Pairing of 14 active nucleons in orbits of a spherical Nilsson potential: quasi-spin bounds

Above a frozen core, the model keeps three levels (0h11/2, 1d3/2, 2s1/2) at ε = 0, 1, 1.3 MeV, with room for Ω = 6, 2, 1 time-reversed pairs. All 14 nucleons are paired (seniority 0). With p_j pairs in level j, and S₊ = Σ S_j₊ creating a pair in any state,
H = 2 p₂ + 2.6 p₃ − G S₊S₋, G = 0.8 MeV.
Bound the lowest energy E in this sector.

Bounds are rounded outwards (lower ones down, upper ones up), and the terms that go into them to the safe side. Gaps come from the printed numbers, unless stated otherwise.

The levels are quasi-spins 3, 1, 1/2, with S_j₊S_j₋ = p_j(Ω_j − p_j + 1). The Fermi sea p = (6, 1, 0) gives E ≤ 2 − 0.8·(6·1 + 1·2) = −4.4. The total quasi-spin is ≤ 9/2, so its Casimir gives S₊S₋ ≤ 7·3 = 21 and E ≥ 2 − 0.8·21 = −14.8. The state φ that attains 21 fills each level to 7/9, and has energy (7/9)·6.6 − 16.8 ≤ −11.66.

Cauchy–Schwarz. Here the hole ordering S₊S₋ = S₋S₊ + 5 does better. With weights w = 0.58, 0.27, 0.15 of sum 1, S₋S₊ ≤ Σ S_j₋S_j₊/w_j, so H ≥ Σ f_j(p_j) − 4 with convex f_j:
f₁ = −(0.8/0.58)(p + 1)(6 − p), increments −5.52, −2.76, 0, 2.76, 5.52, 8.28
f₂ = 2 p − (0.8/0.27)(p + 1)(2 − p), increments 2.00, 7.93
f₃ = 2.6 p − (0.8/0.15)(p + 1)(1 − p), increments 7.93
The 7 smallest increments end at 7.93 (next: 7.93) and give p = (5, 2, 0), so E ≥ −8.276 + 4 − 5.334 − 4 ≥ −13.61.

Schur complement. The state φ draws 7 of 9 places without replacement, so its energy variance is (7·2/8)·[14.76/9 − (6.6/9)²] ≤ 1.929. Orthogonal to φ the quasi-spin is ≤ 7/2, so S₊S₋ ≤ 6·2 and H ≥ 2 − 0.8·12 = −7.6. With φ's energy rounded down, the lower root of (−11.667 − E)(−7.6 − E) = 1.929 gives E ≥ −12.097.

Two-level pieces. Write H as a sum of two pieces, each with one step of the spectrum and a share of G, so that E is at least the sum of their minima. With q pairs above level k, a piece is tridiagonal in q, for two quasi-spins that Perron–Frobenius makes maximal.
k | piece | quasi-spins | q | lowest ≥
1 | 2 q − 0.648 S₊S₋ | 3, 3/2 | 1 to 3 | −9.2273
2 | 0.6 q − 0.152 S₊S₋ | 4, 1/2 | 0 to 1 | −2.7824
Piece 1 has diagonal (−3.832, −5.072, −3.72) and off-diagonal −0.648·(√24, √30). Shifted by 9.2273, its pivots are 5.40, 2.29, 0.00020 > 0.
Piece 2 has diagonal (−2.128, −2.288) and off-diagonal −0.152·(√14). Shifted by 2.7824, its pivots are 0.654, 0.00012 > 0.
Summing both, E ≥ −12.010.

Barta. No off-diagonal element of H is positive, so E is at least the least local energy Hψ/ψ of any ψ > 0. With the amplitude Π x_j^p_j on each placement of the 7 pairs, Hψ/ψ = Σ 2ε_j p_j − G[7 + (Σ p_j/x_j)(Σ (Ω_j − p_j) x_j)]. For x = 1, 0.753, 0.68, the four lowest of the 5 fillings p and the highest are
(4, 2, 1): 6.6 − 0.8·(7 + 8.12664·2) ≥ −12.0027
(6, 1, 0): 2 − 0.8·(7 + 7.32803·1.433) ≥ −12.0009
(6, 0, 1): 2.6 − 0.8·(7 + 7.47059·1.506) ≥ −12.0006
(5, 1, 1): 4.6 − 0.8·(7 + 7.79861·1.753) ≥ −11.9368
(5, 2, 0): 4 − 0.8·(7 + 7.65605·1.68) ≥ −11.8898
So E ≥ −12.0027.

The projected BCS state (S₁₊ + 0.75 S₂₊ + 0.68 S₃₊)⁷|0⟩/7! has a squared norm of about 8.80, the t⁷ coefficient of (1 + t)⁶ (1 + 0.5625 t)² (1 + 0.4624 t). It has ⟨p⟩ ≈ 4.93, 1.41, 0.656 and, from unrounded values, Σ 2ε_j⟨p_j⟩ ≤ 4.53187 and ⟨S₊S₋⟩ ≥ 20.60801, so E ≤ 4.53187 − 0.8·20.60801 ≤ −11.9545. Barta's least and greatest local energies Hψ/ψ for a converged ψ > 0 (5 components, 10 ms) give −11.9548 ≤ E ≤ −11.9547, with ⟨p⟩ ≈ 4.93, 1.41, 0.658. That upper bound is a gain of 7.5547 MeV on the sea, of which this projected state misses 0.0026%.

The column G = 0.8 gives the gap from each lower bound above to −11.9547, as a share of that gain. The other two use their own gains, and retuned, unrounded bounds.
method | G = 0.2 | G = 0.8 | G = 3.2 | time
Casimir | 275% | 38% | 8.0% | <1 ms
Cauchy–Schwarz | 85% | 22% | 14% | 70 ms
Schur | 141% | 1.9% | 0.017% | <1 ms
two-level pieces | 26% | 0.73% | 0.030% | 10 ms
Barta | 18% | 0.64% | 0.026% | 8 ms